Which occupied and virtual blocks of T1 and T2 matter: 6 electrons in 5 orbitals of the anion C#CC(=C)[CH2-] with its C1–C2–C3 angle at 135°

The anion C₅H₅⁻ (SMILES C#CC(=C)[CH2-], with its heavy atoms numbered from the left), with its C1–C2–C3 angle set to 135°. It lies in the xy plane. Bond lengths in Å: C1–C2 1.20; C3–C5 1.38. We keep 6 electrons in 5 localized RHF/6-31G orbitals, and freeze the other 30. Filled in the mean field: 1 = πz(C1–C2), 2 = π(C1–C2), 3 = πz(C3–C5). Empty: 4 = πz*(C1–C2), 5 = π*(C1–C2).

H = Σ h_pq E_pq + ½ Σ (pq|rs)(E_pq E_rs − δ_qr E_ps), where E_pq = a_p†a_q + b_p†b_q, and a and b annihilate up and down electrons. Our bounds are for this finite model, defined by these rounded integrals, with h_pq = h_qp, (pq|rs) = (qp|rs) = (rs|pq) and all others zero. All energies are in millihartree.
h11 = −1939, h22 = −1953, h33 = −1331, h44 = −1610, h55 = −1626, h13 = −41, h14 = 90, h25 = 71, h34 = 72
(11|11) = 472, (11|22) = 431, (11|33) = 194, (11|44) = 475, (11|55) = 447, (22|22) = 477, (22|33) = 198, (22|44) = 446, (22|55) = 487, (33|33) = 446, (33|44) = 215, (33|55) = 198, (44|44) = 511, (44|55) = 472, (55|55) = 523
(12|12) = 20, (13|13) = 5, (14|14) = 133, (15|15) = 14, (23|23) = 1, (24|24) = 17, (25|25) = 146, (34|34) = 12, (45|45) = 21
(11|13) = −6, (11|14) = 9, (11|25) = 10, (11|34) = −36, (22|13) = −2, (22|14) = −14, (22|25) = −19, (22|34) = −31, (33|13) = 8, (33|14) = −36, (33|25) = −35, (33|34) = 40, (44|14) = −25, (44|25) = −21, (44|34) = −36, (55|13) = −4, (55|14) = 1, (55|25) = −1, (55|34) = −34
(12|15) = 1, (12|24) = −3, (12|35) = −2, (12|45) = 18, (13|14) = −20, (13|25) = −16, (13|34) = 1, (14|25) = 109, (14|34) = −5, (15|23) = −2, (15|24) = 15, (23|24) = −2, (24|45) = −4, (25|34) = −5, (35|45) = −3

We want the energy E of the lowest singlet to within 0.3, using only some blocks of the three-index conditions. A block takes each factor from one class of the mean field's orbitals: occupied (o), {1,2,3}; virtual (v), {4,5}. The variational 2-RDM (two-electron reduced density matrix) lower bound, or bootstrap, is a semidefinite program. Its unknowns are the one- and two-body moments (expectation values), and it minimizes ⟨H⟩ under conditions that the true state meets. The moments that it finds, the minimizer, need not be those of any state. They can be taken real, and averaged over spin rotations and the changes of orbitals' signs that leave H unchanged. We start with the sum rules ⟨N⟩ = 6, ⟨E_pq N⟩ = 6⟨E_pq⟩ and ⟨S²⟩ = 0, and with ⟨O†O⟩ ≥ 0 for every O that removes two electrons (the P condition), adds two (Q) or moves one (G). At each step we try further conditions, shortlist them, and from that list keep the cheapest that meets the target, or else the cheapest that gains at least three quarters as much as the best. A new block can be a matrix of its own, or share one with other blocks, which adds the entries between them. If it joins the last matrix that we kept, we count only the rise in cost.

For orbital 1, say, α1 = a1†a1, β1 = b1†b1, α1′ = 1 − α1, n1 = E11, m1 = 2 − n1, S1 is its spin, and z1 and d1 project on zero and double occupation. A configuration lists the number of electrons in each orbital. The upper bound comes from a truncated configuration-interaction (CI) trial state, here CI in the configurations 22200, 11211, 20202, 02220, 00222, 12210, 20220, 21201, 02202, 22110, 12120 and 21111, at −5880.181. Its main configurations, with their weights rounded down, are 22200 93.9%, 11211 2.1%, 20202 2.0%, 02220 1.4%, 00222 0.15%, 12210 0.08%. We build several such states with the help of full CI, which is affordable here, and pick one with a small error. Full CI also guides the search, by showing how much is left to gain. Numbers are computed in floating point unless they are called proved. Proved bounds are rounded outwards. Unproved energies and gains can be off by 1 in their last digit, as we round them so that they add up. Working uses the printed numbers, an expectation value given without working uses the unrounded moments, and a 0 may be a small number rounded.

Step 1. P, Q and G give −5882.609, which leaves a gap of 2.428. We show a few of the moments, rounded, in units of 10⁻⁴. We mostly pick ones that differ a lot from the trial state's, or that a test below depends on.
moment | meaning | trial state | minimizer
n5 | electrons in π*(C1–C2) | 663 | 719
m1n4 | holes in πz(C1–C2) times electrons in πz*(C1–C2) | 886 | 984
m2n5 | holes in π(C1–C2) times electrons in π*(C1–C2) | 1092 | 1202
S1·S2 | spin correlation of πz(C1–C2) and π(C1–C2) | −76 | −98
E52² | a pair from π(C1–C2) to π*(C1–C2) | −2854 | −3007
E12E54 | electrons from π(C1–C2) to πz(C1–C2) and from πz*(C1–C2) to π*(C1–C2) | −600 | −700
E41E52 | electrons from πz(C1–C2) to πz*(C1–C2) and from π(C1–C2) to π*(C1–C2) | −2764 | −2954
Against the trial state, the minimizer changes the terms of H that move no electrons by +4.66. Among the others, it saves most on moving two electrons from πz(C1–C2) and π(C1–C2) to πz*(C1–C2) and π*(C1–C2) (−4.23), then a pair from π(C1–C2) to π*(C1–C2) (−2.24), then a pair from πz(C1–C2) to πz*(C1–C2) (−1.90).

To find the numbered tests, we scan thousands of simple three-index inequalities at the minimizer, and pick a few that it breaks, favouring short ones with a large estimated gain.

Erdahl's T2 condition is ⟨O†O + OO†⟩ ≥ 0 for any sum O of products of a creator followed by two annihilators. The three-body terms cancel.
(1) This tests the amplitude for moving two electrons from π(C1–C2) and πz*(C1–C2) to πz(C1–C2) and π*(C1–C2) with the T2 operators u = a2†a1a4, v = b5†a4b4 and w = b4†a4b5, writing (u,v) for ⟨u†v + vu†⟩.
(u,u) = ⟨α1α2′α4 + α1′α2α4′⟩ = ⟨½ m1 − ¼ m1m2 − ¼ m1n4 + ¼ m2n4 − ⅓ S1·S2 + ⅓ S1·S4 − ⅓ S2·S4⟩ = ½(613) − ¼(298) − ¼(984) + ¼(300) − ⅓(−98) + ⅓(−148) − ⅓(65) ≈ 22.7
(v,v) = ⟨α4β4β5′ + α4′β4′β5⟩ = ⟨½ n5 + d4 − ½ n4n5⟩ = ½(719) + 188 − ½(299) = 398
(w,w) = ⟨α4β4′β5 + α4′β4β5′⟩ = ⟨½ n4 − d4 − ⅔ S4·S5⟩ = ½(620) − 188 − ⅔(−97) ≈ 187
(u,v) = ⟨−a1†b5†b4a2⟩ = ⟨−⅓ E12E54 − ⅙ E52E14⟩ = −⅓(−700) − ⅙(816) ≈ 97
(u,w) = ⟨−a2†b5†b4a1⟩ = ⟨−⅓ E21E54 − ⅙ E51E24⟩ = −⅓(−85) − ⅙(−19) = 31.5
(v,w) = 0
For O = 20u − 5v − 3w, (O,O) = 400(22.7) + 25(398) + 9(187) − 200(97) − 120(31.5) + 30(0) = −2467, which is impossible. The trial state gives 1058.

T1 is like T2, but for products of three annihilators.
(2) This tests the amplitude for moving two electrons from πz(C1–C2) and πz*(C1–C2) to π(C1–C2) and π*(C1–C2) with the T1 operators u = a1a4b4, v = a2b4a5 and w = b2a4a5.
(u,u) = ⟨α1α4β4 + α1′α4′β4′⟩ = ⟨½ m1 + d4 − ½ m1n4⟩ = ½(613) + 188 − ½(984) = 2.5
(v,v) = ⟨α2β4α5 + α2′β4′α5′⟩ = ⟨½ m2 − ¼ m2n4 − ¼ m2n5 + ¼ n4n5 − ⅓ S2·S4 + ⅓ S2·S5 − ⅓ S4·S5⟩ = ½(719) − ¼(300) − ¼(1202) + ¼(299) − ⅓(65) + ⅓(−144) − ⅓(−97) ≈ 21.4
(w,w) = ⟨β2α4α5 + β2′α4′α5′⟩ = ⟨½ m2 − ¼ m2n4 − ¼ m2n5 + ¼ n4n5 − ⅓ S2·S4 − ⅓ S2·S5 + ⅓ S4·S5⟩ = ½(719) − ¼(300) − ¼(1202) + ¼(299) − ⅓(65) − ⅓(−144) + ⅓(−97) ≈ 53
(u,v) = ⟨−a2†a5†a4a1⟩ = ⟨−⅙ E21E54 + ⅙ E51E24⟩ = −⅙(−85) + ⅙(−19) = 11
(u,w) = ⟨−a5†b2†b4a1⟩ = ⟨−⅙ E21E54 − ⅓ E51E24⟩ = −⅙(−85) − ⅓(−19) = 20.5
(v,w) = ⟨−a2†b4†b2a4⟩ = ⟨⅔ S2·S4⟩ = ⅔(65) ≈ 43
For O = u + v − w, (O,O) = 2.5 + 21.4 + 53 + 2(11) − 2(20.5) − 2(43) = −28.1, which is impossible. The trial state gives 2.9.

A condition's cost is its number of Lagrange multipliers: one for an equation or inequality, and r(r + 1)/2 for each spin block with r rows, which makes 1000 for P, Q and G. Its least eigenvalue is that of its matrix at the current minimizer, in the moments' units, with a row for each distinct product of operators. Its gain is the rise in the bound when we add it and solve again.
condition | cost | least eigenvalue | gain
T1 on ooo | 37 | 9359 | 0.000
T1 on oov | 192 | −13 | 0.388
T1 on ovv | 84 | −13 | 0.423
T1 on vvv | 3 | 9358 | 0.000
T2 on o†oo | 423 | 0.50 | 0.000
T2 on o†ov | 837 | −18 | 0.453
T2 on o†vv | 84 | 9348 | 0.000
T2 on v†oo | 192 | 9331 | 0.000
T2 on v†ov | 378 | −18 | 0.423
T2 on v†vv | 39 | 53 | 0.000
We keep T1 on ovv, and the gap falls to 2.005.

Step 2.
moment | meaning | trial state | minimizer
m2 | holes in π(C1–C2) | 665 | 706
n4 | electrons in πz*(C1–C2) | 569 | 612
m2n5 | holes in π(C1–C2) times electrons in π*(C1–C2) | 1092 | 1151
E41E52 | electrons from πz(C1–C2) to πz*(C1–C2) and from π(C1–C2) to π*(C1–C2) | −2764 | −2982
E52E14 | electrons from π(C1–C2) to π*(C1–C2) and from πz*(C1–C2) to πz(C1–C2) | 716 | 802

(3) This tests the amplitude for moving two electrons from π(C1–C2) and πz*(C1–C2) to πz(C1–C2) and π*(C1–C2) with the T1 operators u = a1a2b5, v = a2b2a4 and w = a1a5b5.
(u,u) = ⟨α1α2β5 + α1′α2′β5′⟩ = ⟨½ n5 + ¼ m1m2 − ¼ m1n5 − ¼ m2n5 + ⅓ S1·S2 − ⅓ S1·S5 − ⅓ S2·S5⟩ = ½(700) + ¼(273) − ¼(282) − ¼(1151) + ⅓(−79) − ⅓(53) − ⅓(−154) ≈ 67
(v,v) = ⟨α2β2α4 + α2′β2′α4′⟩ = ⟨½ n4 + z2 − ½ m2n4⟩ = ½(612) + 233 − ½(298) = 390
(w,w) = ⟨α1α5β5 + α1′α5′β5′⟩ = ⟨½ m1 + d5 − ½ m1n5⟩ = ½(598) + 230 − ½(282) = 388
(u,v) = ⟨a1†b5†b2a4⟩ = ⟨⅙ E12E54 + ⅓ E52E14⟩ = ⅙(−644) + ⅓(802) = 160
(u,w) = ⟨−a5†a2α1′ + a5†a2β5⟩ = ⟨½ E52n5 − ⅙ E52m1 − ⅙ E51E12⟩ = ½(−67) − ⅙(83) − ⅙(20) ≈ −51
(v,w) = 0
For O = 10u − 4v + w, (O,O) = 100(67) + 16(390) + 388 − 80(160) + 20(−51) − 8(0) = −492, which is impossible. The trial state gives 334.

(4) This tests the amplitude for moving two electrons from π(C1–C2) and πz*(C1–C2) to πz(C1–C2) and π*(C1–C2) with the T2 operators u = b5†a4a5, v = b2†a1a5 and w = b2†a1a2.
(u,u) = ⟨α4α5β5′ + α4′α5′β5⟩ = ⟨½ n5 − d5 + ⅔ S4·S5⟩ = ½(700) − 230 + ⅔(−79) ≈ 67
(v,v) = ⟨α1β2′α5 + α1′β2α5′⟩ = ⟨½ m1 − ¼ m1m2 − ¼ m1n5 + ¼ m2n5 + ⅓ S1·S2 + ⅓ S1·S5 + ⅓ S2·S5⟩ = ½(598) − ¼(273) − ¼(282) + ¼(1151) + ⅓(−79) + ⅓(53) + ⅓(−154) = 388
(w,w) = ⟨α1α2β2′ + α1′α2′β2⟩ = ⟨½ m2 − z2 + ⅔ S1·S2⟩ = ½(706) − 233 + ⅔(−79) ≈ 67
(u,v) = ⟨−a1†b5†b2a4⟩ = ⟨−⅙ E12E54 − ⅓ E52E14⟩ = −⅙(−644) − ⅓(802) = −160
(u,w) = 0
(v,w) = ⟨−a5†a2α1′ + a5†a2β2′⟩ = ⟨½ E52m2 − ⅙ E52m1 − ⅙ E51E12⟩ = ½(−67) − ⅙(83) − ⅙(20) ≈ −51
For O = 7u + 3v + 2w, (O,O) = 49(67) + 9(388) + 4(67) + 42(−160) + 28(0) + 12(−51) = −289, which is impossible. The trial state gives 160.

From here on we list a block on its own only if its least eigenvalue is negative, and among the six lowest for single blocks. We try only a few shared matrices: up to five that add a block to the last matrix that we kept and, from step 3, up to two that pair new blocks of the other type, T1 or T2. Where there are more to choose from, we compare their least eigenvalues, and favour low ones. We solve with 12 conditions, and list 7.
condition | cost | least eigenvalue | gain
T1 on oov | 192 | −1.1 | 0.016
T2 on o†oo | 423 | −0.02 | 0.000
T2 on o†ov | 837 | −1.5 | 0.031
T2 on v†ov | 378 | −0.98 | 0.015
T1 on ovv and ooo in one matrix | 136 | −1.6 | 0.042
T1 on ovv and oov in one matrix | 426 | −11 | 0.165
T1 on ovv and vvv in one matrix | 27 | −6.6 | 0.232
The last addition has cut the gain of T1 on oov from 0.388 to 0.016. We keep T1 on ovv and vvv in one matrix, and the gap falls to 1.773.

Step 3. The unit is now 10⁻⁵.
moment | meaning | trial state | minimizer
m2n5 | holes in π(C1–C2) times electrons in π*(C1–C2) | 10918 | 11331
S1·S4 | spin correlation of πz(C1–C2) and πz*(C1–C2) | −1402 | −1590
S2·S5 | spin correlation of π(C1–C2) and π*(C1–C2) | −1376 | −1571
E52² | a pair from π(C1–C2) to π*(C1–C2) | −28536 | −29101
E41E52 | electrons from πz(C1–C2) to πz*(C1–C2) and from π(C1–C2) to π*(C1–C2) | −27636 | −29926

(5) This tests the amplitude for moving a pair from πz*(C1–C2) to π*(C1–C2) with the T2 operators u = b4†a2a5, v = b5†a2a4 and w = b5†a4a5.
(u,u) = ⟨α2β4′α5 + α2′β4α5′⟩ = ⟨½ n5 + ¼ m2n4 − ¼ m2n5 − ¼ n4n5 + ⅓ S2·S4 + ⅓ S2·S5 + ⅓ S4·S5⟩ = 71
(v,v) = ⟨α2α4β5′ + α2′α4′β5⟩ = ⟨½ n4 − ¼ m2n4 + ¼ m2n5 − ¼ n4n5 + ⅓ S2·S4 + ⅓ S2·S5 + ⅓ S4·S5⟩ = 3802
(w,w) = ⟨α4α5β5′ + α4′α5′β5⟩ = ⟨½ n5 − d5 + ⅔ S4·S5⟩ = 697
(u,v) = ⟨−a5†b5†b4a4⟩ = ⟨−½ E54²⟩ = −537
(u,w) = ⟨−a4†b4†b5a2⟩ = ⟨−½ E42E45⟩ = 8
(v,w) = ⟨−a5†a2α4 + a5†a2β5⟩ = ⟨½ E52n5 − ⅙ E52n4 + ⅙ E42E54⟩ = −462
For O = 14u + 2v + w, (O,O) = 196(71) + 4(3802) + 697 + 56(−537) + 28(8) + 4(−462) = −1875, which is impossible. The trial state gives 426.

We solve with 12 conditions, and list 7.
condition | cost | least eigenvalue | gain
T1 on oov | 192 | −4.2 | 0.009
T2 on o†ov | 837 | −6.3 | 0.015
T2 on v†ov | 378 | −6.2 | 0.014
T1 on ovv, vvv and ooo in one matrix | 152 | −16 | 0.046
T1 on ovv, vvv and oov in one matrix | 462 | −66 | 0.075
T2 on o†ov and v†oo in one matrix | 1785 | −63 | 0.361
T2 on o†ov and v†ov in one matrix | 2295 | −58 | 0.051
We keep T2 on o†ov and v†oo in one matrix, and the gap falls to 1.412.

Step 4. The unit is now 10⁻⁴.
moment | meaning | trial state | minimizer
n4 | electrons in πz*(C1–C2) | 569 | 597
n5 | electrons in π*(C1–C2) | 663 | 692
m2n5 | holes in π(C1–C2) times electrons in π*(C1–C2) | 1092 | 1134
E41E52 | electrons from πz(C1–C2) to πz*(C1–C2) and from π(C1–C2) to π*(C1–C2) | −2764 | −2869
E52E14 | electrons from π(C1–C2) to π*(C1–C2) and from πz*(C1–C2) to πz(C1–C2) | 716 | 764
Against the trial state, the minimizer changes the terms of H that move no electrons by +2.59. Among the others, it saves most on moving two electrons from πz(C1–C2) and π(C1–C2) to πz*(C1–C2) and π*(C1–C2) (−2.11), then a pair from π(C1–C2) to π*(C1–C2) (−0.94), then a pair from πz(C1–C2) to πz*(C1–C2) (−0.76).

(6) This tests the amplitude for moving two electrons from π(C1–C2) and πz*(C1–C2) to πz(C1–C2) and π*(C1–C2) with the T1 operators u = b2a4a5, v = a1a5b5 and w = a2b2a4.
(u,u) = ⟨β2α4α5 + β2′α4′α5′⟩ = ⟨½ m2 − ¼ m2n4 − ¼ m2n5 + ¼ n4n5 − ⅓ S2·S4 − ⅓ S2·S5 + ⅓ S4·S5⟩ = 62
(v,v) = ⟨α1α5β5 + α1′α5′β5′⟩ = ⟨½ m1 + d5 − ½ m1n5⟩ = 381
(w,w) = ⟨α2β2α4 + α2′β2′α4′⟩ = ⟨½ n4 + z2 − ½ m2n4⟩ = 384
(u,v) = ⟨a1†b5†b2a4⟩ = ⟨⅙ E12E54 + ⅓ E52E14⟩ = 147
(u,w) = ⟨−a5†a2β2′ + a5†a2α4⟩ = ⟨−½ E52m2 + ⅙ E52n4 − ⅙ E42E54⟩ = 59
(v,w) = 0
For O = 8u − 3v − w, (O,O) = 64(62) + 9(381) + 384 − 48(147) − 16(59) + 6(0) = −219, which is impossible. The trial state gives 207.

We solve with 11 conditions, and list 5.
condition | cost | least eigenvalue | gain
T2 on o†ov, v†oo and o†oo in one matrix | 2097 | −5.2 | 0.334
T2 on o†ov, v†oo and o†vv in one matrix | 804 | −1.6 | 0.145
T2 on o†ov, v†oo and v†ov in one matrix | 1962 | −8.8 | 0.201
T2 on o†ov, v†oo and v†vv in one matrix | 519 | −4.2 | 0.105
T1 on ooo and oov in one matrix | 379 | −0.10 | 0.000
We keep T2 on o†ov, v†oo and o†oo in one matrix, and the gap falls to 1.078.

Step 5.
moment | meaning | trial state | minimizer
m1 | holes in πz(C1–C2) | 562 | 585
n4 | electrons in πz*(C1–C2) | 569 | 595
m1n4 | holes in πz(C1–C2) times electrons in πz*(C1–C2) | 886 | 918
E12E54 | electrons from π(C1–C2) to πz(C1–C2) and from πz*(C1–C2) to π*(C1–C2) | −600 | −634
E41E52 | electrons from πz(C1–C2) to πz*(C1–C2) and from π(C1–C2) to π*(C1–C2) | −2764 | −2841

(7) This tests the amplitude for moving two electrons from π(C1–C2) and πz*(C1–C2) to πz(C1–C2) and π*(C1–C2) with the T1 operators u = a1b4a5, v = a1b2a4 and w = a2a4b4.
(u,u) = ⟨α1β4α5 + α1′β4′α5′⟩ = ⟨½ m1 − ¼ m1n4 − ¼ m1n5 + ¼ n4n5 − ⅓ S1·S4 + ⅓ S1·S5 − ⅓ S4·S5⟩ = 151
(v,v) = ⟨α1β2α4 + α1′β2′α4′⟩ = ⟨½ n4 + ¼ m1m2 − ¼ m1n4 − ¼ m2n4 − ⅓ S1·S2 + ⅓ S1·S4 − ⅓ S2·S4⟩ = 25
(w,w) = ⟨α2α4β4 + α2′α4′β4′⟩ = ⟨½ m2 + d4 − ½ m2n4⟩ = 375
(u,v) = ⟨a5†b4†b2a4⟩ = ⟨⅙ E52n4 + ⅓ E42E54⟩ = 15
(u,w) = ⟨−a1†a5†a4a2⟩ = ⟨−⅙ E12E54 + ⅙ E52E14⟩ = 230
(v,w) = ⟨−a2†b4†b2a1⟩ = ⟨⅙ E41m2 − ⅓ E42E21⟩ = −9
For O = 8u − 6v − 5w, (O,O) = 64(151) + 36(25) + 25(375) − 96(15) − 80(230) + 60(−9) = −441, which is impossible. The trial state gives 483.

We solve with 9 conditions, and list 4.
condition | cost | least eigenvalue | gain
T2 on o†ov, v†oo, o†oo and o†vv in one matrix | 1155 | −2.8 | 0.136
T2 on o†ov, v†oo, o†oo and v†ov in one matrix | 2718 | −15 | 0.085
T2 on o†ov, v†oo, o†oo and v†vv in one matrix | 753 | −5.3 | 0.173
T1 on ooo and oov in one matrix | 379 | 0 | 0.000
We keep T2 on o†ov, v†oo, o†oo and v†vv in one matrix, and the gap falls to 0.905.

Step 6.
moment | meaning | trial state | minimizer
m1 | holes in πz(C1–C2) | 562 | 585
n4 | electrons in πz*(C1–C2) | 569 | 593
m2n5 | holes in π(C1–C2) times electrons in π*(C1–C2) | 1092 | 1120
E41E52 | electrons from πz(C1–C2) to πz*(C1–C2) and from π(C1–C2) to π*(C1–C2) | −2764 | −2821
E42E45 | electrons from π(C1–C2) to πz*(C1–C2) and from π*(C1–C2) to πz*(C1–C2) | −6 | 21

(8) This tests the amplitude for moving a pair from πz*(C1–C2) to π*(C1–C2) with the T2 operators u = b4†a2a5, v = b5†a4a5 and w = b5†a2a4.
(u,u) = ⟨α2β4′α5 + α2′β4α5′⟩ = ⟨½ n5 + ¼ m2n4 − ¼ m2n5 − ¼ n4n5 + ⅓ S2·S4 + ⅓ S2·S5 + ⅓ S4·S5⟩ = 7
(v,v) = ⟨α4α5β5′ + α4′α5′β5⟩ = ⟨½ n5 − d5 + ⅔ S4·S5⟩ = 59
(w,w) = ⟨α2α4β5′ + α2′α4′β5⟩ = ⟨½ n4 − ¼ m2n4 + ¼ m2n5 − ¼ n4n5 + ⅓ S2·S4 + ⅓ S2·S5 + ⅓ S4·S5⟩ = 375
(u,v) = ⟨−a4†b4†b5a2⟩ = ⟨−½ E42E45⟩ = −10
(u,w) = ⟨−a5†b5†b4a4⟩ = ⟨−½ E54²⟩ = −51
(v,w) = ⟨−a5†a2α4 + a5†a2β5⟩ = ⟨½ E52n5 − ⅙ E52n4 + ⅙ E42E54⟩ = −43
For O = 12u + 3v + 2w, (O,O) = 144(7) + 9(59) + 4(375) + 72(−10) + 48(−51) + 12(−43) = −645, which is impossible. The trial state gives 412.

We solve with 7 conditions, and list 3.
condition | cost | least eigenvalue | gain
T2 on o†ov, v†oo, o†oo, v†vv and o†vv in one matrix | 1257 | −2.0 | 0.092
T2 on o†ov, v†oo, o†oo, v†vv and v†ov in one matrix | 2934 | −24 | 0.074
T1 on ooo and oov in one matrix | 379 | −0.18 | 0.001
We keep T2 on o†ov, v†oo, o†oo, v†vv and o†vv in one matrix, and the gap falls to 0.813.

In one more step we solve with 5 conditions, but the one that we would keep narrows the gap by only 5%. We stop without it.

T2′ extends T2 by letting each of its two squares add its own single annihilators, on any of the same orbitals, to O.
These six additions cost 6003, and fall short of the target. Leaving out each matrix in turn would lose 0.000 and 0.960. For comparison, P, Q and G would leave 1.672 with all of T1 at a cost of 875, or 0.772 with all of T2′ at a cost of 10455.

For the conditions that we kept, the Lagrange multipliers write H as a constant plus terms with nonnegative expectation values (a sum-of-squares certificate, too long to print). Rounding them and the trial state, checking in exact arithmetic and rounding the result outwards proves −5880.995 ≤ E ≤ −5880.181.
Evaluating the certificate in the trial state shows where the remaining gap is, rounded so as to add up: 0.053 in Q, 0.428 in G and 0.332 in T2 on o†ov, v†oo, o†oo, v†vv and o†vv in one matrix. The other conditions have under 0.001 each. Full CI gives −5880.384, so 0.203 of the gap is the trial state's own error.